Young-diagram inequalities for the SU(3) chain of linked isosceles triangles

For each n ∈ ℤ, the sites aₙ, bₙ and cₙ have three states (colours), P swaps two sites, and

H = Σₙ [2 [P(aₙ, bₙ) + P(bₙ, cₙ)] + P(aₙ, cₙ) + 3 P(cₙ, aₙ₊₁)].

Bound the ground-state energy per cell, e, in exact rationals.

Bounds and percentage ranges are rounded outwards (lower ends down, upper ends up). The gap and percentages come from the printed bounds.

Averaged over n, let x = ⟨P(aₙ, bₙ) + P(bₙ, cₙ)⟩/2, y = ⟨P(aₙ, cₙ)⟩ and z = ⟨P(cₙ, aₙ₊₁)⟩, so that e = 4x + y + 3z. A block here is two groups of sites, with one coupling inside each and one between them. The sum P(A) of all swaps in a group equals Σ(column − row) over the boxes of its Young diagram, which has at most three rows and is written by row lengths. The swaps across are P(A; B) = P(A ∪ B) − P(A) − P(B), and α⊗β → γ gives the diagrams of A, B and A ∪ B. A block's lowest level, averaged over its images under the lattice's symmetries, is a linear inequality on the means, and a linear program combines these.

Single bonds give x ≥ −1, y ≥ −1 and z ≥ −1, so e ≥ −4 − 1 − 3 = −8. Such blocks of three gain nothing in x, y and z alone.

Blocks of up to four sites:
- 2P(a₁, c₁; b₁) − P(a₁, c₁) is least for [11]⊗[1] → [111], at 2(−3 + 1) − (−1) = −3, tied with [2]⊗[1] → [21], so 4x − y ≥ −3.
- P(a₁, b₁, a₂; c₁) is least for [21]⊗[1] → [211], at −2 − 0 = −2, so x + y + z ≥ −2 (the last optimum had −3).
Then e = (3/5)(4x − y) + (8/5)(x + y + z) + (7/5)z ≥ −9/5 − 16/5 − 7/5 = −32/5 = −6.4. An optimal point is x = −4/5, y = −1/5, z = −1. Such blocks of five or six gain nothing in x, y and z alone.

Bring in the uncoupled p = ⟨P(bₙ, aₙ₊₁) + P(cₙ, bₙ₊₁)⟩/2, which must cancel in the end:
- P(a₁, a₂; b₁, c₁) is least for [11]⊗[2] → [211], at −2 + 1 − 1 = −2, tied with [2]⊗[11] → [211] and [2]⊗[2] → [22], so x + y + z + p ≥ −2.
- 2P(b₁, a₂; c₁) − P(b₁, a₂) is least for [11]⊗[1] → [111], at 2(−3 + 1) − (−1) = −3, tied with [2]⊗[1] → [21], so 2x + 2z − p ≥ −3.
Then e = (1/4)(4x − y) + (3/8)(x + y + z) + (7/8)(x + y + z + p) + (7/8)(2x + 2z − p) ≥ −3/4 − 3/4 − 7/4 − 21/8 = −47/8 = −5.875. An optimal point is x = −7/8, y = −1/2, z = −5/8, p = 0.

Bring in the uncoupled q = ⟨P(aₙ, aₙ₊₁) + P(cₙ, cₙ₊₁)⟩/2, which must cancel in the end:
- 3P(a₂, b₂, c₂; c₁, a₃) + 5P(a₂, b₂, c₂) is least for [111]⊗[11] → [221], at 3(−2 + 3 + 1) + 5×(−3) = −9, tied with [111]⊗[2] → [311] and [21]⊗[2] → [221], so 10x + 5y + 6z + 6p + 6q ≥ −9.
- 2P(a₁, a₂; c₁) − P(a₁, a₂) is least for [11]⊗[1] → [111], at 2(−3 + 1) − (−1) = −3, tied with [2]⊗[1] → [21], so 2y + 2z − q ≥ −3.
Then e = (7/20)(4x − y) + (1/2)(x + y + z + p) + (1/20)(10x + 5y + 6z + 6p + 6q) + (4/5)(2x + 2z − p) + (3/10)(2y + 2z − q) ≥ −21/20 − 1 − 9/20 − 12/5 − 9/10 = −29/5 = −5.8. An optimal point is x = −4/5, y = −1/5, z = −4/5, p = −1/5, q = 1.

All two-group blocks of up to six among seven consecutive sites (ordered a₁, b₁, c₁, a₂, …), with 12 unknowns, stay at −29/5. The uncoupled p and q were picked with hindsight, by trying subsets of the means in this program's certificate.

From above, take products of antisymmetrized blocks. A swap is −1 inside one, and between blocks its mean is the chance of equal colours. Periods of 1, 2, 3 and 4 cells were searched.
- Single sites, repeated every cell: give colour 1 to a₁, colour 2 to b₁ and colour 3 to c₁. Then x = 0, y = 0 and z = 0, so e ≤ 0.
- Pairs, repeated every cell: antisymmetrize c₁a₂ in colours {1, 2}; give colour 3 to b₁. Then x = 0, y = 1/2 and z = −1, so e ≤ −5/2 = −2.5.
- Up to three sites, repeated every cell: antisymmetrize a₁b₁c₁ in a singlet. Then x = −1, y = −1 and z = 1/3, so e ≤ −4.

Numerically, weighted clusters of 9 sites certify e ≥ −5.220 (1 s for the best cluster tried), and a matrix-product state of bond dimension 32 certifies e ≤ −5.084 (1 s). The gap between the rational bounds −29/5 and −4 is 1.80, about 23% of the best upper bound's depth below the infinite-temperature energy of 8/3. By the numerical bounds, the rational lower bound's own error is 32 to 40% of that gap.

The matrix-product state has x = −0.8160, y = −0.5192, z = −0.4337, p = 0.3554 and q = 0.5561 (uncertified). Its excess over −29/5 is the sum of each inequality's slack times its multiplier:

inequality | slack | multiplier | product
4x − y ≥ −3 | 0.2552 | 7/20 | 0.0893
x + y + z + p ≥ −2 | 0.5865 | 1/2 | 0.2933
10x + 5y + 6z + 6p + 6q ≥ −9 | 1.1108 | 1/20 | 0.0555
2x + 2z − p ≥ −3 | 0.1452 | 4/5 | 0.1162
2y + 2z − q ≥ −3 | 0.5381 | 3/10 | 0.1614

These products, from the rounded means, add up to 0.7157.

With coupling J on the z bonds, e = 4x + y + Jz. Leaving out the uncoupled pairs, the inequalities above give:

J | optimal x, y, z | e ≥
0 to 8/5 | −1, −1, 0 | −5
8/5 to 8 | −4/5, −1/5, −1 | −17/5 − J